Delsarte–Yudin bounds for 20 pure states on ℂP² with the frame potential (1 − r²)^(3/2)

N = 20 pure states of a system with 3 levels act as classical particles. Unit vectors x and y have the distance r = √(1 − |⟨x,y⟩|²). The energy E sums (1 − r²)^(3/2) over all 190 pairs, and E₀ is its minimum. Particles may coincide.

Bounds are rounded outwards (lower ones down, upper ones up) after allowing for numerical error, which can move even a round value. Gaps and the slack on the trial come from the printed bounds.

With t = |⟨x,y⟩|², a pair has f(t) = t^(3/2). The zonal polynomials of ℂP² are P₁ = (3t − 1)/2, P₂ = (10t² − 8t + 1)/3, P₃ = (35t³ − 45t² + 15t − 1)/4, P₄ = (126t⁴ − 224t³ + 126t² − 24t + 1)/5, P₅ = (462t⁵ − 1050t⁴ + 840t³ − 280t² + 35t − 1)/6, … By the addition theorem, each structure factor S_k = 1 + (1/10) Σ_pairs P_k(t) is a sum of squares. For h = Σ c_k P_k,
E = 200 c₀ − 10 h(1) + Σ_pairs (f − h) + 10 Σ_(k≥1) c_k S_k,
so E₀ ≥ 200 c₀ − 10 h(1) if h ≤ f and c₁, c₂, … ≥ 0. Numerically f = 0.229 + 0.610 P₁ + 0.187 P₂ − 0.0341 P₃ + 0.0133 P₄ − 0.00677 P₅ + 0.00396 P₆ + … The negative P₃ term rules out h = f.

Linear programs find h, and interval arithmetic proves h ≤ f. The dual optimum (uncertified) gives a particle w partners at each contact point t, and its first negative S_k shows the least degree worth trying next.
degree | t (w) with w ≥ 0.01 | f(t) | lower bound | next S_k ≤ −0.002 (k ≤ 20) | seconds
1 | 0.298 (19) | 0.163 | 30.94 | S₂ = −2.1 | 0.06
2 | 0.25 (17.8), 1 (1.2) | 0.125, 1 | 34.444 | – | 0.06

The best of 300 descents puts the particles on 11 sites, to within r = 0.02: 9 sites holding 2 and 2 sites holding 1. Between sites t runs from 0.079 to 0.619. Its S_k start 0.0014, 0.014, 3.5, 1.5, 1.5, 2.4. Its verified energy gives 34.444 ≤ E₀ ≤ 34.723. Random positions average 43.429, so the correlation energy (the amount that the upper bound saves) is 8.706. Relative to the correlation energy, the gap is 43% at degree 1 and 3.2% at 2.

A short certificate is exactly
h = 0.22219 + 0.6111 P₁ + 0.1667 P₂,
with h ≤ f proved on 11 subintervals. It has h(1) = 0.99999 against f(1) = 1, so E₀ ≥ 34.438. Its slack on the trial is 0.285. From unrounded values, the S_k supply 11.0% of that, including S₁ (2.9%) and S₂ (8.1%). The table shares out the rest, assigning the trial's pairs to the nearest local minimum of f − h.
t | P₁, P₂ | f | h | pairs | share of slack
0.25 | −0.125, −0.125 | 0.12500 | 0.12497 | 181 | 89.0%
1 | 1, 1 | 1.00000 | 0.99999 | 9 | under 0.1%

The same h gives E₀ ≥ 0.111095N² − 0.499995N for every N.
N | lower | trial's sites × occupancy | upper
18 | 26.99487 | 9×2 | 27.00001
19 | 30.605 | 9×2 + 1×1 | 30.768
20 | 34.438 | 9×2 + 2×1 | 34.723
21 | 38.493 | 9×2 + 3×1 | 38.854
22 | 42.770 | 1×3 + 8×2 + 3×1 | 43.195

Must particles come close? If all pairs have r ≥ r₀, h ≤ f is only needed there, and degree 20 gives E ≥ 34.542 for r₀ = 0.3, E ≥ 34.627 for r₀ = 0.4 and E ≥ 34.843 for r₀ = 0.5. The last exceeds the upper bound, so every ground state has a pair with r < 0.5.